# Anderson's bound from overlapping clusters, with boundary terms: 4 electrons in 6 orbitals of [CH₂=CH···H···AlH₂]⁺ with H1 1.78 Å from C2 and 1.60 Å from Al

The reacting complex [CH₂=CH···H···AlH₂]⁺, with H1 1.78 Å from C2 and 1.60 Å from Al, in a straight line. Bond lengths in Å: C2–H4 1.08. We keep 4 electrons in 6 atom-centred combinations of RHF/6-31G* orbitals, and freeze the other 26. They are 1 = sp(C2→H4), 2 = s(H4), 3 = s(H1), 4 = sp(C2), 5 = sp(Al), 6 = p(Al). Only the Coulomb integrals (pp|qq) and the larger exchange integrals (pq|pq) are kept, and the mean field of the others is included in h. Off-diagonal elements of h that are smaller than 40 millihartree are dropped.

H = Σ h_pq E_pq + ½ Σ (pq|rs) (E_pq E_rs − δ_qr E_ps), where E_pq = a†_p↑ a_q↑ + a†_p↓ a_q↓. It is defined by these rounded integrals, in units of 5 millihartree, with h_pq = h_qp and (pq|rs) = (qp|rs) = (rs|pq). Any others are zero.
h11 = −392, h22 = −303, h33 = −317, h44 = −355, h55 = −190, h66 = −175, h12 = −83, h14 = −20, h24 = 16, h34 = −36, h35 = −54
(11|11) = 167, (11|22) = 102, (11|33) = 55, (11|44) = 124, (11|55) = 34, (11|66) = 29, (22|22) = 166, (22|33) = 41, (22|44) = 73, (22|55) = 28, (22|66) = 25, (33|33) = 153, (33|44) = 68, (33|55) = 67, (33|66) = 50, (44|44) = 135, (44|55) = 38, (44|66) = 32, (55|55) = 68, (55|66) = 59, (66|66) = 62
(14|14) = 14, (56|56) = 5

Proved bounds are rounded outwards, and the gaps between them come from the printed numbers. Means, estimates and other approximate numbers below are rounded one at a time, so a list of them can miss its exact total in the last digit, and one that shows as zero may just be small. The bounds and gains that are used to compare choices come from unrounded coefficients, so a proof with rounded ones can differ from them. Choices that are combined are tuned again together, so their gains do not simply add.

The aim is to bound the lowest energy E of 4 electrons from below. If H is a sum of terms H_c on small clusters, and each has the lowest level e_c, then every H_c − e_c is a sum of squares, and E ≥ Σ e_c. Let z1 = E_11 − 1 be the excess of electrons in orbital 1, S1 its spin, T12 = E_12 + E_21 a hop and P12 = (E_12² + E_21²)/2 a pair hop, and so on.

## A trial state

For an upper bound use a Gutzwiller state ψ. Start from the determinant with these molecular orbitals, given as unnormalized combinations of orbitals 1 to 6:
two electrons in each of (20, 18, 0, 1, 0, 0) and (0, −2, 20, 11, 11, 0)
Expand it in occupations of the original orbitals, and multiply each term by g_p for every doubly occupied p, with g = (1, 0.7, 0.85, 0.6, 0.85, 1).
Summing exactly over its determinants gives ⟨z⟩ ≈ (0.23, −0.23, 0.19, −0.61, −0.59, −1.00) and E ≤ −1148.03.

## Making H short-ranged

Choose a few clusters so that every hop and exchange integral lies in one, preferring those whose couplings are strong and share an orbital: A = {1, 2, 3, 4} and B = {3, 4, 5, 6}. We allow at most three clusters of four orbitals, and stop sooner if an extra one would add little in that respect.
In terms of the z, H has the constant −916.5, the linear terms 28.5 z1 + 49 z2 + 40.5 z3 + 40.5 z4 + 67.5 z5 + 48.5 z6, and the repulsion ½ Σ J_pq z_p z_q, with J_pq = (pp|qq) − ½ (pq|pq) for p ≠ q and J_pp = (pp|pp). An exchange integral also contributes (pq|pq)(P_pq − 2 S_p·S_q). The repulsion reaches beyond the clusters, so split it into a part that fits inside them and a long-ranged part W(z) that is a sum of squares when the charges add up to zero. The more is kept inside, the less is lost with W. Tuned numerically for clusters that share each term equally, and rounded, the part inside is
61.2 z1² + 66.5 z2² + 9.3 z3² + 41.7 z4² + 21.6 z5² + 63.3 z1 z2 − 33.7 z1 z3 + 69.5 z1 z4 − 41.7 z2 z3 + 31.5 z2 z4 − 24.9 z3 z4 − 12.4 z3 z5 − 15.7 z3 z6 − 0.1 z4 z5 + 6.8 z4 z6 + 45.1 z5 z6
Exact elimination shows that the rest, W, is nonnegative for charges that add up to zero. So W(z − m) ≥ 0 for m = (0.2, −0.2, 0.2, −0.6, −0.6, −1), which is near ⟨z⟩ and has the same sum as z. Dropping that square leaves W(z) − W(z − m), which has at most a constant and terms that are linear in z. Since Σ z = −2, we can also take a tuned chemical potential μ = −95.4 from every linear term and put it in the constant, which matters because the number of electrons in a cluster is not fixed. Then
H ≥ −773.004 + 64.92 z1 + 95.38 z2 − 5.1 z3 + 76.66 z4 + 130.84 z5 + 73.88 z6 + 61.2 z1² + 66.5 z2² + 9.3 z3² + 41.7 z4² + 21.6 z5² + 63.3 z1 z2 − 33.7 z1 z3 + 69.5 z1 z4 − 41.7 z2 z3 + 31.5 z2 z4 − 24.9 z3 z4 − 12.4 z3 z5 − 15.7 z3 z6 − 0.1 z4 z5 + 6.8 z4 z6 + 45.1 z5 z6 − 83 T12 − 20 T14 − 28 S1·S4 + 14 P14 + 16 T24 − 36 T34 − 54 T35 − 10 S5·S6 + 5 P56

## Equal shares

Divide each term about equally among the clusters that contain it:
HA = 64.92 z1 + 95.38 z2 − 2.5 z3 + 38.3 z4 + 61.2 z1² + 66.5 z2² + 4.7 z3² + 20.9 z4² + 63.3 z1 z2 − 83 T12 − 33.7 z1 z3 + 69.5 z1 z4 − 20 T14 − 28 S1·S4 + 14 P14 − 41.7 z2 z3 + 31.5 z2 z4 + 16 T24 − 12.4 z3 z4 − 18 T34
HB = −2.6 z3 + 38.36 z4 + 130.84 z5 + 73.88 z6 + 4.6 z3² + 20.8 z4² + 21.6 z5² − 12.5 z3 z4 − 18 T34 − 12.4 z3 z5 − 54 T35 − 15.7 z3 z6 − 0.1 z4 z5 + 6.8 z4 z6 + 45.1 z5 z6 − 10 S5·S6 + 5 P56

| cluster | lowest level, rounded down, with its three best numbers of electrons |
| --- | --- |
| A | −173.8 with 2 (singlet); −173.87 with 3 (doublet); −173.91 with 4 (singlet) |
| B | −192.27 with 1 (doublet); −202.91 with 2 (singlet); −185.13 with 3 (doublet) |

So E ≥ −773.004 − 173.91 − 202.91 = −1149.824.

## Where the clusters disagree

The bound can be low because we dropped a square, or because the separate ground states of the clusters fail to fit together into one state of all the electrons. To fit, they must at least agree about the orbitals that they share. We compare seven types of operator on those orbitals: charges, squared charges, products of charges, hops, spin couplings, pair hops and hops times charges, by which we mean (z_p + z_q) T_pq. Here are the means in those ground states, for up to three operators of each type, on which they differ most.

| operator | in each cluster | in ψ |
| --- | --- | --- |
| z3 | 0.44 in A, 0.16 in B | 0.19 |
| z4 | −0.45 in A, −0.60 in B | −0.61 |
| z3² | 0.50 in A, 0.45 in B | 0.45 |
| z4² | 0.51 in A, 0.63 in B | 0.64 |
| z3 z4 | −0.49 in A, −0.29 in B | −0.31 |
| T34 | 1.67 in A, 1.33 in B | 1.32 |
| S3·S4 | −0.37 in A, −0.21 in B | −0.20 |
| P34 | 0.22 in A, 0.14 in B | 0.14 |
| (z3 + z4) T34 | 0.00 in A, −0.33 in B | −0.30 |

Adding x times an operator to one cluster and taking it from another leaves the sum unchanged. To first order it raises the bound by x times the difference of the means, so it should be added where its mean is larger. But that holds only until another level of a cluster becomes its lowest, which can be almost at once, as tuning μ tends to leave two levels nearly tied. So the means are only a guide. Even operators that aren't in H can be moved.

Here is the bound when some types of operator may be moved in the best way, with μ and the split of the repulsion tuned again each time (computed, not proved). With exactly equal shares it is about −1149.68, and all the types together would give about −1149.15. To find which of them matter, add them one at a time, best first. Stop at four, or once all the rest would gain less than 1 millihartree or 8% of the remaining gap to the upper bound. Besides rounding, two things can make a proof fall short of these bounds: its tuning favours small coefficients, and leaves W a safety margin.

Alone: charges, −1149.51; squared charges, −1149.57; products of charges, −1149.59; hops, −1149.58; spin couplings, −1149.62; pair hops, −1149.68; hops times charges, −1149.44. Take the hops times charges.

Adding next: charges, −1149.36; squared charges, −1149.41; products of charges, −1149.44; hops, −1149.43; spin couplings, −1149.44; pair hops, −1149.43. Take the charges.

Adding next: squared charges, −1149.24; products of charges, −1149.35; hops, −1149.34; spin couplings, −1149.35; pair hops, −1149.35. Take the squared charges.

## A second bound

Tuned again for that choice, and rounded, the part inside is
59.1 z1² + 64.3 z2² + 10.3 z3² + 7.5 z4² + 23.6 z5² + 59 z1 z2 − 34.8 z1 z3 + 33.5 z1 z4 − 42.8 z2 z3 − 4.5 z2 z4 − 58.1 z3 z4 − 9.5 z3 z5 − 11.4 z3 z6 − 32.3 z4 z5 − 22.7 z4 z6 + 50.7 z5 z6
Exact elimination shows that the new W is also nonnegative for charges that add up to zero. With the same m, and μ = −94.3,
H ≥ −809.912 + 42.42 z1 + 72.88 z2 − 20.48 z3 − 7.66 z4 + 117.84 z5 + 57.58 z6 + 59.1 z1² + 64.3 z2² + 10.3 z3² + 7.5 z4² + 23.6 z5² + 59 z1 z2 − 34.8 z1 z3 + 33.5 z1 z4 − 42.8 z2 z3 − 4.5 z2 z4 − 58.1 z3 z4 − 9.5 z3 z5 − 11.4 z3 z6 − 32.3 z4 z5 − 22.7 z4 z6 + 50.7 z5 z6 − 83 T12 − 20 T14 − 28 S1·S4 + 14 P14 + 16 T24 − 36 T34 − 54 T35 − 10 S5·S6 + 5 P56

Letting the hops times charges, charges and squared charges move, and rounding, gives
HA = 42.42 z1 + 72.88 z2 − 19.4 z3 + 20.6 z4 + 59.1 z1² + 64.3 z2² − 3.2 z3² + 8.2 z4² + 59 z1 z2 − 83 T12 − 34.8 z1 z3 + 33.5 z1 z4 − 20 T14 − 28 S1·S4 + 14 P14 − 42.8 z2 z3 − 4.5 z2 z4 + 16 T24 − 29.1 z3 z4 − 18 T34 + 9.5(z3 + z4) T34
HB = −1.08 z3 − 28.26 z4 + 117.84 z5 + 57.58 z6 + 13.5 z3² − 0.7 z4² + 23.6 z5² − 29 z3 z4 − 18 T34 − 9.5(z3 + z4) T34 − 9.5 z3 z5 − 54 T35 − 11.4 z3 z6 − 32.3 z4 z5 − 22.7 z4 z6 + 50.7 z5 z6 − 10 S5·S6 + 5 P56

| cluster | lowest level, rounded down, with its three best numbers of electrons |
| --- | --- |
| A | −175.5 with 2 (singlet); −175.4 with 3 (doublet); −175.37 with 4 (singlet) |
| B | −163.98 with 1 (doublet); −164.04 with 2 (singlet); −164.01 with 4 (singlet) |

So E ≥ −809.912 − 175.5 − 164.04 = −1149.452.

The lower bound is at most 1.43 below the upper bound. Evaluating each nonnegative part in ψ shows where that slack lies.

| part | slack |
| --- | --- |
| the dropped square W(z − m) | 0.10 |
| cluster A, above its lowest level | 1.16 |
| cluster B, above its lowest level | 0.16 |
| rounding of the total and of the rows above | 0.01 |

## Result

So, rounding outwards, −1149.46 ≤ E ≤ −1148.03 is proved for this Hamiltonian. The window is 1.43 wide (about 7.2 millihartree). Diagonalizing in floating point gives E ≈ −1149.09, which isn't part of the proof.

# The same method for 5 electrons in 5 orbitals of the radical cation of isocyanic acid

CHNO⁺, the radical cation of isocyanic acid (SMILES N=C=O). Bond lengths in Å: N–C 1.21; C–O 1.14. We keep 5 electrons in 5 atom-centred combinations of ROHF/6-31G orbitals of the doublet, and freeze the other 16. They are 1 = sp(N→C), 2 = sp(C→N), 3 = p(C), 4 = p(O), 5 = p(N). Only the Coulomb integrals (pp|qq) and the larger exchange integrals (pq|pq) are kept, and the mean field of the others is included in h.

H = Σ h_pq E_pq + ½ Σ (pq|rs) (E_pq E_rs − δ_qr E_ps), where E_pq = a†_p↑ a_q↑ + a†_p↓ a_q↓. It is defined by these rounded integrals, in units of 10 millihartree, with h_pq = h_qp and (pq|rs) = (qp|rs) = (rs|pq). Any others are zero.
h11 = −306, h22 = −280, h33 = −262, h44 = −228, h55 = −262, h12 = −81, h34 = −20, h35 = −18, h45 = 4
(11|11) = 106, (11|22) = 63, (11|33) = 46, (11|44) = 25, (11|55) = 76, (22|22) = 86, (22|33) = 67, (22|44) = 34, (22|55) = 46, (33|33) = 68, (33|44) = 39, (33|55) = 37, (44|44) = 85, (44|55) = 22, (55|55) = 75
(15|15) = 10, (23|23) = 9

The aim is to bound the lowest energy E of 5 electrons from below.

## A trial state

For an upper bound use a Gutzwiller state ψ. Start from the determinant with these molecular orbitals, given as unnormalized combinations of orbitals 1 to 5:
two electrons in each of (10, 9, 0, 0, 0) and (0, 0, 6, 10, 5)
one up electron in (0, 0, 1, −3, 5)
Expand it in occupations of the original orbitals, and multiply each term by g_p for every doubly occupied p, with g = (0.9, 0.9, 1, 0.4, 0.4).
Summing exactly over its determinants gives ⟨z⟩ ≈ (0.09, −0.09, −0.09, 0.14, −0.06) and E ≤ −1075.50.

## Making H short-ranged

Choose a few clusters so that every hop and exchange integral lies in one, preferring those whose couplings are strong and share an orbital: A = {1, 2, 3}, B = {1, 2, 5}, C = {1, 3, 5} and D = {3, 4, 5}. We allow at most four clusters of three orbitals, and stop sooner if an extra one would add little in that respect.
In terms of the z, H has the constant −892.5, the linear terms −48 z1 − 31.5 z2 − 43.5 z3 − 65.5 z4 − 48.5 z5, and the repulsion ½ Σ J_pq z_p z_q, with J_pq = (pp|qq) − ½ (pq|pq) for p ≠ q and J_pp = (pp|pp). An exchange integral also contributes (pq|pq)(P_pq − 2 S_p·S_q). The repulsion reaches beyond the clusters, so split it into a part that fits inside them and a long-ranged part W(z) that is a sum of squares when the charges add up to zero. Tuned numerically for clusters that share each term equally, and rounded, the part inside is
6.6 z1² − 10.7 z2² + 1.3 z3² + 45.2 z4² + 14.2 z5² − 37 z1 z2 − 10.8 z1 z3 + 14 z1 z5 − 3.5 z2 z3 − 19.7 z2 z5 + 9.2 z3 z4 − 17.6 z3 z5 + 2 z4 z5
Exact elimination shows that the rest, W, is nonnegative for charges that add up to zero. So W(z − m) ≥ 0 for m = (0.1, −0.1, −0.1, 0.1, 0), which is near ⟨z⟩ and has the same sum as z. Dropping that square leaves W(z) − W(z − m), which has at most a constant and terms that are linear in z. Since Σ z = 0, we can also take a tuned chemical potential μ = −50 from every linear term and put it in the constant, which matters because the number of electrons in a cluster is not fixed. Then
H ≥ −892.505 − 1.9 z1 + 14.56 z2 + 2.02 z3 − 19.92 z4 − 2.83 z5 + 6.6 z1² − 10.7 z2² + 1.3 z3² + 45.2 z4² + 14.2 z5² − 37 z1 z2 − 10.8 z1 z3 + 14 z1 z5 − 3.5 z2 z3 − 19.7 z2 z5 + 9.2 z3 z4 − 17.6 z3 z5 + 2 z4 z5 − 81 T12 − 20 S1·S5 + 10 P15 − 18 S2·S3 + 9 P23 − 20 T34 − 18 T35 + 4 T45

## Equal shares

Divide each term about equally among the clusters that contain it:
HA = −0.6 z1 + 7.3 z2 + 0.7 z3 + 2.2 z1² − 5.3 z2² + 0.4 z3² − 18.5 z1 z2 − 40.5 T12 − 5.4 z1 z3 − 3.5 z2 z3 − 18 S2·S3 + 9 P23
HB = −0.6 z1 + 7.26 z2 − 0.9 z5 + 2.2 z1² − 5.4 z2² + 4.7 z5² − 18.5 z1 z2 − 40.5 T12 + 7 z1 z5 − 10 S1·S5 + 5 P15 − 19.7 z2 z5
HC = −0.7 z1 + 0.7 z3 − 0.9 z5 + 2.2 z1² + 0.4 z3² + 4.7 z5² − 5.4 z1 z3 + 7 z1 z5 − 10 S1·S5 + 5 P15 − 8.8 z3 z5 − 9 T35
HD = 0.62 z3 − 19.92 z4 − 1.03 z5 + 0.5 z3² + 45.2 z4² + 4.8 z5² + 9.2 z3 z4 − 20 T34 − 8.8 z3 z5 − 9 T35 + 2 z4 z5 + 4 T45

| cluster | lowest level, rounded down, with its three best numbers of electrons |
| --- | --- |
| A | −74.44 with 2 (singlet); −74.38 with 3 (doublet); −73.4 with 4 (singlet) |
| B | −74.23 with 2 (singlet); −74.16 with 3 (doublet); −71.82 with 4 (singlet) |
| C | −13.06 with 2 (singlet); −13.09 with 3 (doublet); −13.15 with 4 (singlet) |
| D | −25.32 with 2 (singlet); −30.88 with 3 (doublet); −30.91 with 4 (singlet) |

So E ≥ −892.505 − 74.44 − 74.23 − 13.15 − 30.91 = −1085.235.

## Where the clusters disagree

The bound can be low because we dropped a square, or because the separate ground states of the clusters fail to fit together into one state of all the electrons. Here are the means in those ground states, for up to three operators of each type, on which they differ most.

| operator | in each cluster | in ψ |
| --- | --- | --- |
| z1 | 0.05 in A, 0.33 in B, 0.84 in C | 0.09 |
| z3 | −0.99 in A, 0.38 in C, 0.14 in D | −0.09 |
| z5 | −0.99 in B, −0.22 in C, 0.68 in D | −0.06 |
| z1² | 0.46 in A, 0.53 in B, 1.00 in C | 0.45 |
| z3² | 1.00 in A, 0.49 in C, 0.43 in D | 0.35 |
| z5² | 1.00 in B, 0.49 in C, 0.70 in D | 0.16 |
| z1 z2 | −0.45 in A, −0.52 in B | −0.45 |
| T12 | 1.98 in A, 1.87 in B | 1.98 |
| S1·S2 | −0.41 in A, −0.36 in B | −0.41 |
| z1 z3 | −0.06 in A, 0.22 in C | −0.01 |
| P13 | −0.07 in A, −0.13 in C | 0.00 |
| P15 | −0.07 in B, −0.33 in C | 0.00 |
| z3 z5 | −0.33 in C, −0.08 in D | −0.12 |
| T35 | 1.68 in C, 1.03 in D | 1.01 |
| S3·S5 | −0.39 in C, −0.07 in D | −0.21 |
| P35 | 0.28 in C, 0.06 in D | 0.11 |
| (z3 + z5) T35 | 0.00 in C, 0.62 in D | −0.11 |

Here is the bound when some types of operator may be moved in the best way, with μ and the split of the repulsion tuned again each time (computed, not proved). With exactly equal shares it is about −1084.97, and all the types together would give about −1077.08.

Alone: charges, −1084.07; squared charges, −1083.06; products of charges, −1082.66; hops, −1081.68; spin couplings, −1082.06; pair hops, −1082.78; hops times charges, −1084.95. Take the hops.

Adding next: charges, −1081.28; squared charges, −1079.48; products of charges, −1079.51; spin couplings, −1080.69; pair hops, −1080.55; hops times charges, −1081.63. Take the squared charges.

Adding next: charges, −1078.91; products of charges, −1079.24; spin couplings, −1078.27; pair hops, −1078.87; hops times charges, −1079.39. Take the spin couplings.

Adding next: charges, −1077.70; products of charges, −1077.81; pair hops, −1077.81; hops times charges, −1078.24. Take the charges.

## A second bound

Tuned again for that choice, and rounded, the part inside is
12.4 z1² − 6.6 z2² + 28 z3² + 58.1 z4² + 9.5 z5² − 27.2 z1 z2 − 0.5 z1 z3 + 2.4 z1 z5 + 7 z2 z3 − 31.6 z2 z5 + 48.7 z3 z4 + 3.1 z3 z5 + 9.6 z4 z5
Exact elimination shows that the new W is also nonnegative for charges that add up to zero. With the same m, and μ = −52.1,
H ≥ −892.501 + 1.05 z1 + 17.55 z2 + 5.53 z3 − 16.45 z4 + 0.55 z5 + 12.4 z1² − 6.6 z2² + 28 z3² + 58.1 z4² + 9.5 z5² − 27.2 z1 z2 − 0.5 z1 z3 + 2.4 z1 z5 + 7 z2 z3 − 31.6 z2 z5 + 48.7 z3 z4 + 3.1 z3 z5 + 9.6 z4 z5 − 81 T12 − 20 S1·S5 + 10 P15 − 18 S2·S3 + 9 P23 − 20 T34 − 18 T35 + 4 T45

Letting the hops, squared charges, spin couplings and charges move, and rounding, gives
HA = −0.4 z1 + 7.7 z2 + 0.7 z3 + 3.6 z1² − 4.4 z2² + 0.4 z3² − 13.6 z1 z2 − 33.1 T12 − 0.3 z1 z3 + 7 z2 z3 − 18 S2·S3 + 9 P23
HB = 1.3 z1 + 9.85 z2 − 2.3 z5 + 8.2 z1² − 2.2 z2² + 4.1 z5² − 13.6 z1 z2 − 47.9 T12 + 1.2 z1 z5 − 20 S1·S5 + 5 P15 − 31.6 z2 z5
HC = 0.15 z1 + 0.3 z3 + 1.2 z5 + 0.6 z1² + 0.3 z3² + 8.6 z5² − 0.2 z1 z3 + 1.2 z1 z5 + 5 P15 + 1.6 z3 z5 − 2.4 T35 − 2.8 S3·S5
HD = 4.53 z3 − 16.45 z4 + 1.65 z5 + 27.3 z3² + 58.1 z4² − 3.2 z5² + 48.7 z3 z4 − 20 T34 + 1.5 z3 z5 − 15.6 T35 + 2.8 S3·S5 + 9.6 z4 z5 + 4 T45

| cluster | lowest level, rounded down, with its three best numbers of electrons |
| --- | --- |
| A | −60.96 with 2 (singlet); −60.99 with 3 (doublet); −61.05 with 4 (singlet) |
| B | −87.29 with 2 (singlet); −87.24 with 3 (doublet); −87.24 with 4 (singlet) |
| C | −0.83 with 2 (singlet); −0.79 with 3 (doublet); −0.77 with 4 (singlet) |
| D | −36.27 with 2 (singlet); −36.28 with 3 (doublet); −36.25 with 4 (singlet) |

So E ≥ −892.501 − 61.05 − 87.29 − 0.83 − 36.28 = −1077.951.

The lower bound is at most 2.46 below the upper bound.

| part | slack |
| --- | --- |
| the dropped square W(z − m) | 0.03 |
| cluster A, above its lowest level | 0.68 |
| cluster B, above its lowest level | 1.11 |
| cluster C, above its lowest level | 0.45 |
| cluster D, above its lowest level | 0.17 |
| rounding of the total and of the rows above | 0.02 |

## Result

So, rounding outwards, −1077.96 ≤ E ≤ −1075.50 is proved for this Hamiltonian. The window is 2.46 wide (about 25 millihartree). Diagonalizing in floating point gives E ≈ −1076.62, which isn't part of the proof.